First stop band for sound in a laminate of three layers

Longitudinal waves cross an infinite laminate of period 1, obeying −(p u′)′ = λ w u with λ = (2πν)². Its layers have thicknesses d = 0.2, 0.3 and 0.5, moduli p = 50, 2 and 1, and densities w = 8, 12 and 5. Bound the frequencies ν₁ and ν₂ at the edges of the first gap.

Bounds are rounded outwards (lower ones down, upper ones up). Percentages come from the printed numbers, and those after “at least” are rounded down.

The edges are the two lowest antiperiodic eigenvalues λⱼ = 1/xⱼ, and by Hadamard's theorem the period's transfer matrix has (2 + tr T)/4 = Π(1 − λxⱼ). A layer with r = d/p, m = wd and φ² = λrm multiplies (u, pu′) by [[cos φ, r sin φ/φ], [−λm sin φ/φ, cos φ]]. The running product T is a power series with exact rational coefficients, shown here cut short and rounded:

through layer | r | m | T₁₁ | T₁₂ | T₂₁ | T₂₂
1 | 0.004 | 1.6 | 1 − 0.0032λ + 1.7067×10⁻⁶λ² | 0.004 − 4.2667×10⁻⁶λ | −1.6λ + 0.0017067λ² | 1 − 0.0032λ + 1.7067×10⁻⁶λ²
2 | 0.15 | 3.6 | 1 − 0.5132λ + 0.034872λ² | 0.154 − 0.015064λ | −5.2λ + 0.76923λ² | 1 − 0.2876λ + 0.014327λ²
3 | 0.5 | 2.5 | 1 − 3.7382λ + 1.3470λ² | 0.654 − 0.35928λ | −7.7λ + 5.8231λ² | 1 − 1.2976λ + 0.37705λ²

The full, unrounded product has
(2 + tr T)/4 ≈ 1 − 1.25895 λ + 0.4310140 λ² − 0.05807503 λ³ + 0.004123587 λ⁴ − 0.0001798826 λ⁵ + …

The xⱼ are the Green's operator's eigenvalues, all positive, and Newton's identities give its traces sₙ = Σ xⱼⁿ:
s₁ = Σr Σm/4 = 0.654×7.7/4 = 1.25895
s₂ ≈ 1.25895 s₁ − 0.4310140 × 2 ≈ 0.7229271
s₃ ≈ 1.25895 s₂ − 0.4310140 s₁ + 0.05807503 × 3 ≈ 0.5417291
s₄ ≈ 1.25895 s₃ − 0.4310140 s₂ + 0.05807503 s₁ − 0.004123587 × 4 ≈ 0.4270374
s₅ ≈ 1.25895 s₄ − 0.4310140 s₃ + 0.05807503 s₂ − 0.004123587 s₁ + 0.0001798826 × 5 ≈ 0.3418179

Since x₁ ≤ s₁, ν₁ ≥ 0.141 (Lyapunov, Krein). The ratio sₙ/sₙ₋₁ bounds x₁ from below, being a weighted mean of the xⱼ. Likewise the roots of (s₃ − xs₂)(s₅ − xs₄) = (s₄ − xs₃)² are Ritz values, and bound x₁ and x₂ from below. From these s₂ to s₅, x² − 1.03439x + 0.184420 ≈ 0, so x₁ ≥ 0.80541 and x₂ ≥ 0.228. Each leaves less of s₅ for the other: x₁⁵ + x₂⁵ ≤ s₅, with x₂ ≤ x₁, gives x₁ ≤ 0.80650 and x₂ ≤ 0.311. The exact traces confirm all four. Without rounding, in terms of ν = 1/(2π√x), and ending at other traces, against a true gap of about 0.13547 (uncertified, from the roots of 2 + tr T):

last trace | ν₁ | ν₂ | share of the gap proved
1 | ≥ 0.141 | ≥ 0.200 | none
2 | [0.172, 0.211] | ≥ 0.205 | none
3 | [0.1762, 0.1839] | ≥ 0.226 | 31.1%
4 | [0.1770, 0.1785] | [0.251, 0.460] | 53.5%
5 | [0.17722, 0.17735] | [0.285, 0.333] | 79.5%
6 | [0.1772490, 0.1772573] | [0.304, 0.317] | 93.6%
7 | [0.1772510, 0.1772517] | [0.3107, 0.3136] | 98.5%
8 | [0.1772511, 0.1772513] | [0.31227, 0.31290] | 99.7%
9 | [0.1772511, 0.1772512] | [0.31261, 0.31277] | 99.9%

Nine traces take 15 ms and forbid 0.1772512 < ν < 0.31261, a band 55% as wide as its central frequency. By their upper bounds, the two edges supply at least 64% and 20% of s₁, and 96% and 3.2% of s₃. The travel time is Σ√(rm) ≈ 0.08000 + 0.7348 + 1.118, so Bragg's condition gives ν ≈ 0.259, inside the gap.